Delsarte–Yudin bounds for 19 axes on ℝP² with the Riesz repulsion 1/r⁶

N = 19 undirected axes in ℝ³ act as classical particles. Two at an angle θ have the distance r = sin θ. The energy E sums 1/r⁶ over all 171 pairs, and E₀ is its minimum.

Bounds are rounded outwards (lower ones down, upper ones up). Gaps come from the printed bounds, and shares of the gap are rounded so that they add up.

With t = cos²θ, a pair has f(t) = 1/(1 − t)³. The zonal polynomials of ℝP² are P₁ = (3t − 1)/2, P₂ = (35t² − 30t + 3)/8, P₃ = (231t³ − 315t² + 105t − 5)/16, P₄ = (6435t⁴ − 12012t³ + 6930t² − 1260t + 35)/128, P₅ = (46189t⁵ − 109395t⁴ + 90090t³ − 30030t² + 3465t − 63)/256, … By the addition theorem, each structure factor S_k = 1 + (2/19) Σ_pairs P_k(t) is a sum of squares. For h = Σ c_k P_k,
E = 180.5 c₀ − 9.5 h(1) + Σ_pairs (f − h) + 9.5 Σ_(k≥1) c_k S_k,
so E₀ ≥ 180.5 c₀ − 9.5 h(1) if h ≤ f and c₁, c₂, … ≥ 0.

Where should h touch f? The uniform moments are ⟨t^j⟩ = 1/3, 1/5, 1/7, 1/9, 1/11, … If S₁ to S_m vanished, a particle's 18 partners would have Σ t^j = 19⟨t^j⟩ − 1 = 16/3, 14/5, 12/7, 10/9, 8/11, … up to j = m. Rule m, the Gauss or Radau quadrature for these sums, puts w partners at each root t of a polynomial. As f's derivatives are nonnegative, its Hermite interpolant there is an h ≤ f. Each has c_k ≥ 0, and proves E₀ ≥ 9.5 Σ w f. The last column is the rule's own 1 + Σ w P_(m+1)(t), which no real configuration can make negative. All entries are calculated from the unrounded t and w.
m | polynomial | t (w) | f(t) | lower bound | S_(m+1)
1 | 27t − 8 | 8/27 (18) | 2.870 | 490 | −5.3
2 | t(40t − 21) | 0 (7.84), 21/40 (10.16) | 1.000, 9.331 | 974 | −3.5
3 | 455t² − 330t + 27 | 0.094 (11.22), 0.631 (6.78) | 1.345, 19.95 | 1427 | −1.7
4 | t(567t² − 490t + 75) | 0 (4.32), 0.199 (8.07), 0.665 (5.6) | 1.000, 1.944, 26.70 | 1611 | 1.1
At m = 5, 462t³ − 315t² + 5 has a root outside (0, 1). Rule 4 has S₆ = 5.0, S₇ = −2.0, S₈ = 0.78, S₉ = 0.71, S₁₀ = 1.2.

For an explicit h of degree 4, round the nodes to 0, 0.2, 0.2, 0.65, 0.65 (doubled where h is tangent). Calculated unrounded and shown to 3 decimals, f's divided differences are
order 0: 1, 1.953, 1.953, 23.324, 23.324
order 1: 4.766, 7.324, 47.49, 199.917
order 2: 12.793, 89.257, 338.726
order 3: 117.637, 554.375
order 4: 671.904
h = 1 + 4.766t + 12.793t(t − 0.2) + 117.637t(t − 0.2)² + 671.904t(t − 0.2)²(t − 0.65)
= 1 − 10.557t + 167.309t² − 587.862t³ + 671.904t⁴
= 21.619 + 80.109 P₁ + 80.547 P₂ + 46.155 P₃ + 13.365 P₄.
Here f − h = t(t − 0.2)²(t − 0.65)² f⁽⁵⁾(ξ)/120 ≥ 0, h(1) = 241.8 and E₀ ≥ 1605.

Rule 4 violates S₇ ≥ 0. Linear programs go further, with h ≤ f proved in interval arithmetic.
degree | k > 4 held at S_k ≈ 0 | nearest shells t (w) with w ≥ 0.01, uncertified | lower bound | next S_k ≤ −0.002 (k ≤ 18) | seconds
7 | 7 | 0.018 (5.45), 0.223 (7.07), 0.668 (5.48) | 1625 | S₈ = −1.4 | 0.06
8 | 7, 8 | 0.105 (4.57), 0.27 (4.7), 0.672 (5.34) | 1638.4 | S₉ = −0.38 | 0.05
9 | 7, 8, 9 | 0.139 (4.9), 0.292 (3.63), 0.672 (5.3) | 1641.1 | S₁₂ = −0.056 | 0.06
12 | 7, 8, 9, 12 | 0.139 (4.89), 0.292 (3.61), 0.672 (5.3) | 1641.1 | S₁₄ = −0.60 | 0.06
18 | 7, 8, 9, 14 | 0.143 (4.83), 0.294 (3.53), 0.672 (5.3) | 1641.1 | – | 0.09

The best of 1000 numerical descents has, numerically, the point group C2h, 12 kinds of site and the Delaunay coordinations 5 (×6), 6 (×13), with t from 0 to 0.726. Its verified energy gives 1641.1 ≤ E₀ ≤ 1736.1. Relative to the upper bound, the gap is 72% at degree 1, 44% at 2, 18% at 3, 7.2% at 4, 6.4% at 7, 5.6% at 8, 5.5% at 9, 5.5% at 12 and 5.5% at 18.

Of the remaining gap of 95.0, Σ (f − h) supplies 57.7% (all shares are uncertified, and from unrounded values). Here the trial's pairs are assigned to the relaxed optimum's nearest shell in t:
r | partners, relaxed | partners, trial | share of gap
0.572 | 5.30 | 5.68 | 56.7%
0.840 | 3.53 | 2.95 | 0.8%
0.926 | 4.83 | 4.74 | 0.1%
0.990 | 2.19 | 2.32 | 0.1%
1.000 | 2.15 | 2.32 | under 0.1%
The S_k supply 42.3%, with 3.1% from those that the next table leaves out. Forbidding P_k at degree 18 adds the last column to the relative gap. A 0 means zero within the solvers' tolerance.
k | c_k | relaxed S_k | trial S_k | share of gap | loss
1 | 86.8 | 0 | 0.0042 | 3.6% | 83%
2 | 88.1 | 0 | 0.0067 | 5.9% | 61%
3 | 52.1 | 0 | 0.0033 | 1.7% | 32%
4 | 16.1 | 0 | 0.031 | 5.0% | 12%
5 | 0 | 1.6 | 1.9 | 0% | 0
6 | 0 | 3.5 | 2.5 | 0% | 0
7 | 3.05 | 0 | 0.32 | 9.7% | 1.1%
8 | 2.69 | 0 | 0.49 | 13.3% | 0.74%

No slack term can exceed the gap, so a ground state has every r ≥ 0.41 (by interval bounds on the last f − h; the trial's least is 0.523) and S₁ ≤ 95.0/(9.5c₁) ≤ 0.12.